Combining N-representability conditions on a budget: 10 electrons in 7 orbitals of dimethylformamide

Dimethylformamide (C₃H₇NO, SMILES CN(C)C=O, with its heavy atoms numbered from the left). Its heavy atoms lie in the xy plane. Bond lengths in Å: C1–N 1.44; N–C4 1.34; C4–O 1.21. We keep 10 electrons in 7 localized RHF/6-31G orbitals, and freeze the other 30. Filled in the mean field: 1 = σ(C1–N), 2 = sp(O), 3 = πz(C4–O), 4 = pz(N), 5 = p(O). Empty: 6 = πz*(N–C4–O), 7 = σ*(C1–N).

H = Σ h_pq E_pq + ½ Σ (pq|rs)(E_pq E_rs − δ_qr E_ps), where E_pq = a_p†a_q + b_p†b_q, and a and b annihilate up and down electrons. Our bounds are for this finite model, defined by these rounded integrals, with h_pq = h_qp, (pq|rs) = (qp|rs) = (rs|pq) and all others zero. Repulsion integrals under 4 were replaced by their mean field. All energies are in millihartree.
h11 = −3802, h22 = −4915, h33 = −4363, h44 = −3554, h55 = −4552, h66 = −3586, h77 = −2652, h12 = −4, h15 = 36, h17 = 470, h25 = −26, h27 = −11, h34 = 43, h36 = −533, h46 = 42, h57 = 72
(11|11) = 750, (11|22) = 174, (11|33) = 210, (11|44) = 527, (11|55) = 195, (11|66) = 310, (11|77) = 673, (22|22) = 873, (22|33) = 613, (22|44) = 221, (22|55) = 703, (22|66) = 435, (22|77) = 168, (33|33) = 605, (33|44) = 270, (33|55) = 594, (33|66) = 483, (33|77) = 201, (44|44) = 596, (44|55) = 247, (44|66) = 382, (44|77) = 485, (55|55) = 732, (55|66) = 444, (55|77) = 189, (66|66) = 523, (66|77) = 291, (77|77) = 663
(14|14) = 46, (16|16) = 9, (17|17) = 168, (23|23) = 78, (25|25) = 105, (26|26) = 41, (34|34) = 12, (35|35) = 28, (36|36) = 134, (46|46) = 74, (47|47) = 22, (56|56) = 11, (67|67) = 6
(11|15) = 6, (11|17) = −68, (11|25) = 5, (11|27) = −7, (11|34) = −9, (11|36) = −48, (11|46) = 108, (11|57) = 13, (22|15) = −5, (22|17) = −23, (22|27) = 11, (22|34) = −35, (22|36) = 194, (22|46) = −62, (22|57) = −24, (33|15) = −6, (33|17) = −31, (33|27) = 5, (33|34) = −12, (33|36) = 112, (33|46) = −70, (33|57) = −17, (44|17) = −133, (44|25) = 8, (44|27) = −4, (44|36) = −58, (44|46) = 103, (44|57) = 4, (55|15) = −6, (55|17) = −28, (55|27) = 7, (55|34) = −23, (55|36) = 149, (55|46) = −59, (55|57) = −24, (66|15) = −6, (66|17) = −61, (66|34) = 17, (66|36) = −20, (66|46) = −48, (66|57) = −8, (77|15) = 7, (77|17) = −25, (77|25) = 5, (77|27) = −7, (77|34) = −8, (77|36) = −42, (77|46) = 97, (77|57) = 13
(13|14) = −4, (14|16) = 20, (14|47) = −27, (14|67) = −15, (15|17) = 5, (16|47) = −13, (16|67) = −7, (17|34) = 4, (17|36) = 11, (17|46) = −43, (17|57) = 5, (23|24) = −13, (23|26) = 54, (24|26) = −10, (25|27) = −5, (34|36) = −34, (34|46) = −14, (35|56) = 15, (36|57) = −9, (46|57) = 4, (47|67) = 11

What is the best lower bound on the energy E of the lowest singlet that we can find, if the conditions that we add to P, Q and G may cost 2500 in all? The variational 2-RDM (two-electron reduced density matrix) lower bound, or bootstrap, is a semidefinite program. Its unknowns are the one- and two-body moments (expectation values), and it minimizes ⟨H⟩ under conditions that the true state meets. The moments that it finds, the minimizer, need not be those of any state. They can be taken real, and averaged over spin rotations and the changes of orbitals' signs that leave H unchanged. We start with the sum rules ⟨N⟩ = 10, ⟨E_pq N⟩ = 10⟨E_pq⟩ and ⟨S²⟩ = 0, and with ⟨O†O⟩ ≥ 0 for every O that removes two electrons (the P condition), adds two (Q) or moves one (G).

For orbital 1, say, α1 = a1†a1, β1 = b1†b1, α1′ = 1 − α1, n1 = E11, m1 = 2 − n1, S1 is its spin, and z1, s1 and d1 project on zero, single and double occupation. A configuration lists the number of electrons in each orbital. The upper bound comes from a trial state, here the lowest singlet eigenvector, at −24379.978. Its main configurations, with their weights rounded down, are 2222200 96.5%, 2202220 1.8%, 0222202 0.64%, 2220220 0.35%, 1221211 0.19%, 2212210 0.17%. Numbers are computed in floating point unless they are called proved. Proved bounds are rounded outwards. Unproved energies and gains can be off by 1 in their last digit, as we round them so that they add up. Working uses the printed numbers, an expectation value given without working uses the unrounded moments, and a 0 may be a small number rounded.

P, Q and G give −24381.227, which leaves a gap of 1.249. We show a few of the moments, rounded, in units of 10⁻⁵. We mostly pick ones that differ a lot from the trial state's, or that a test below depends on.
moment | meaning | trial state | minimizer
d7 | σ*(C1–N) doubly occupied | 681 | 744
z4 | pz(N) empty | 381 | 499
m4n7 | holes in pz(N) times electrons in σ*(C1–N) | 288 | 856
n6n7 | electrons in πz*(N–C4–O) times electrons in σ*(C1–N) | 328 | 1177
S4·S7 | spin correlation of pz(N) and σ*(C1–N) | 48 | 138
S6·S7 | spin correlation of πz*(N–C4–O) and σ*(C1–N) | −89 | −221
E64² | a pair from pz(N) to πz*(N–C4–O) | −11828 | −13064
Against the trial state, the minimizer changes the terms of H that move no electrons by +1.96. Among the others, it saves most on moving a pair from pz(N) to πz*(N–C4–O) (−0.91), then an electron from pz(N) to πz*(N–C4–O) (−0.45), then a pair from σ(C1–N) to σ*(C1–N) (−0.43).
With K = n6 + n7 electrons excited, ⟨K(K − 1)⟩/⟨K⟩ would be 1 for double excitations alone. It is 0.99 in the trial state and 1.20 in the minimizer, whose excitations come in larger bunches.

Erdahl's T1 condition is ⟨O†O + OO†⟩ ≥ 0 for any sum O of products of three annihilators. The three-body terms cancel. T2 is like T1, but for products of a creator followed by two annihilators. The negative eigenvalues of the whole T1 matrix, over spin orbitals, add up to −1250 in those units, with most weight on products of the orbitals 147 (20%), 466 (18%), 366 (12%) and 467 (10%). Those of T2 add up to −12542, led by 6†17 (6%), 3†47 (5%), 4†13 (5%) and 4†46 (4%).

To find the numbered tests, we scan thousands of simple inequalities at the minimizer, and pick a few that it breaks, favouring short ones with a large estimated gain.

(1) X = α1′ + β6 − α7 takes integer values, so X(X − 1) ≥ 0.
⟨½X(X − 1)⟩ = ⟨α7 + α1′β6 − α1′α7 − β6α7⟩ = 893 + 193 − 796 − 368 = −78, which is impossible. The trial state gives 24.6.

(2) The spin of σ*(C1–N) can couple to pz(N) only while that holds one electron, and S4·S7 is −¾ in a singlet and ¼ in a triplet. So S4·S7 ≤ ¼ s4.
⟨¼ s4 − S4·S7⟩ = ¼(233) − 138 ≈ −80, which is impossible. The trial state gives 20.7.

(3) W = S4·S6 − 2 S4·S7 vanishes unless pz(N) has an unpaired electron. If only orbital 6 has one too, W ≥ −¾, and if only 7 has, W ≥ −½. If both have, W is −¼ in the quartet and ¼ ± ½√7 in the doublets. So, rounding down, W ≥ −(9/8) s4.
⟨(9/8) s4 + S4·S6 − 2 S4·S7⟩ = (9/8)(233) + (−164) − 2(138) ≈ −178, which is impossible. The trial state gives 71.

(4) The spin of pz(N) can couple to σ*(C1–N) only while that holds one electron. So S4·S7 ≤ ¼ s7.
⟨¼ s7 − S4·S7⟩ = ¼(298) − 138 = −63.5, which is impossible. The trial state gives 14.5.

Braces limit O to some orbitals. Three sets in braces give the orbitals for each of O's three factors. We can ask that a few orbitals have a positive reduced density matrix, with only the electron numbers and spins that the other orbitals can complete. Its higher moments are new unknowns, shared with any other condition on those orbitals.
A condition's cost is its number of Lagrange multipliers: one for an equation or inequality, and r(r + 1)/2 for each spin block with r rows, which makes 3724 for P, Q and G. Its least eigenvalue is that of its matrix at the current minimizer, in the moments' units, with a row for each distinct product of operators. Its gain is the rise in the bound when we add it and solve again. A density matrix has a row for each allowed state. Higher moments are chosen to make the least eigenvalue as large as possible, even where kept conditions share them.
These are the candidates, each tried on its own. Some come from the tests. The others are of types drawn at random, with any orbitals picked from many choices for a large estimated gain, at this minimizer or at the one with another candidate added.
condition | cost | least eigenvalue | gain
(a) density matrix of {4,7} | 15 | −40 | 0.100
(b) density matrix of {4,6,7} | 91 | −20 | 0.338
(c) T2 on {3,4,6} | 423 | −51 | 0.070
(d) T1 on {4,7}{3,4,6}{1,3,6,7} | 480 | −132 | 0.363
(e) density matrix of {1,4,6,7} | 507 | −13 | 1.027
(f) T2 on {1,4,6,7}†{1}{4,5,6,7} | 664 | −110 | 0.483
(g) T1 on {2,3,4,5,6} | 875 | −96 | 0.217
(h) T2 on {1,4,5}†{6,7}{1,3,4,7} | 1266 | −152 | 0.565

Do the gains add? We try some pairs.
conditions | cost | sum of their gains | gain together
(a) and (c) | 438 | 0.170 | 0.193
(a) and (h) | 1281 | 0.665 | 0.565
(b) and (c) | 514 | 0.408 | 0.387
(b) and (f) | 755 | 0.821 | 0.635
(c) and (f) | 1087 | 0.553 | 0.500
(c) and (g) | 1298 | 0.287 | 0.224
(c) and (h) | 1689 | 0.635 | 0.661
(d) and (e) | 987 | 1.390 | 1.027
(e) and (f) | 1171 | 1.510 | 1.028
(e) and (g) | 1382 | 1.244 | 1.033
(e) and (h) | 1773 | 1.592 | 1.037
(f) and (h) | 1930 | 1.048 | 0.801
Of these pairs, (e) and (h) overlap most, by 0.555. (c) and (h) help each other most, by 0.026.

These are all the combinations that fit the budget and leave no room for another candidate.
conditions | cost | sum of their gains | gain together
(a), (b), (c), (d), (e) and (f) | 2180 | 2.381 | 1.030
(a), (b), (c), (d), (e) and (g) | 2391 | 2.115 | 1.034
(a), (b), (c), (d) and (h) | 2275 | 1.436 | 0.689
(a), (b), (c), (e) and (h) | 2302 | 2.100 | 1.039
(a), (b), (c), (f) and (g) | 2068 | 1.208 | 0.664
(a), (b), (c), (f) and (h) | 2459 | 1.556 | 0.809
(a), (b), (d), (e) and (h) | 2359 | 2.393 | 1.037
(a), (b), (d), (f) and (g) | 2125 | 1.501 | 0.670
(a), (b), (e), (f) and (g) | 2152 | 2.165 | 1.033
(a), (b), (g) and (h) | 2247 | 1.220 | 0.750
(a), (c), (d), (f) and (g) | 2457 | 1.233 | 0.550
(a), (c), (e), (f) and (g) | 2484 | 1.897 | 1.034
(a), (d), (f) and (h) | 2425 | 1.511 | 0.801
(a), (e), (f) and (h) | 2452 | 2.175 | 1.037
We keep (a), (b), (c), (e) and (h). Adding up the separate gains would have chosen (a), (b), (d), (e) and (h), and lost 0.002.

The gap is now 0.210. What is still wrong with the minimizer? The unit is now 10⁻⁶.
moment | meaning | trial state | minimizer
m5n7 | holes in p(O) times electrons in σ*(C1–N) | 316 | 629
S2·S4 | spin correlation of sp(O) and pz(N) | 0 | −16
S2·S7 | spin correlation of sp(O) and σ*(C1–N) | −5 | −11
S5·S7 | spin correlation of p(O) and σ*(C1–N) | −187 | −271
E71E64 | electrons from σ(C1–N) to σ*(C1–N) and from pz(N) to πz*(N–C4–O) | 77261 | 79592
Against the trial state, the minimizer changes the terms of H that move no electrons by +0.554. Among the others, it saves most on moving two electrons from σ(C1–N) and pz(N) to πz*(N–C4–O) and σ*(C1–N) (−0.195), then a pair from σ(C1–N) to σ*(C1–N) (−0.108), then a pair from πz(C4–O) to πz*(N–C4–O) (−0.077).

The negative eigenvalues of T1 add up to −486, led by 366 (26%), 577 (24%), 177 (23%) and 167 (8%). Those of T2 add up to −12756, led by 4†36 (3%), 1†57 (3%), 3†36 (3%) and 4†47 (3%).

(5) The spin of sp(O) can't pair fully with pz(N) and σ*(C1–N) at once. They have spin j ≤ 1, and its product with a spin ½ is at least −(j + 1)/2. So S2·(S4 + S7) ≥ −s2.
⟨s2 + S2·S4 + S2·S7⟩ = 8 + (−16) + (−11) = −19, which is impossible. The trial state gives 1.8.

T2′ extends T2 by letting each of its two squares add its own single annihilators, on any of the same orbitals, to O.
Leaving out each addition in turn would lose 0.000, 0.000, 0.002, 0.359 and 0.010. So the density matrix of {4,6,7}, for one, could now be dropped. For comparison, P, Q and G would leave 0.522 with all of T1 at a cost of 6958, or 0.012 with all of T2′ at a cost of 74781.

For the conditions that we kept, the Lagrange multipliers write H as a constant plus terms with nonnegative expectation values (a sum-of-squares certificate, too long to print). Rounding them and the trial state, checking in exact arithmetic and rounding the result outwards proves −24380.189 ≤ E ≤ −24379.978.
Evaluating the certificate in the trial state shows where the remaining gap is, rounded so as to add up: 0.003 in P, 0.026 in Q, 0.138 in G, 0.004 in the density matrix of {4,6,7}, 0.031 in the density matrix of {1,4,6,7} and 0.008 in T2 on {1,4,5}†{6,7}{1,3,4,7}. The other conditions have under 0.001 each.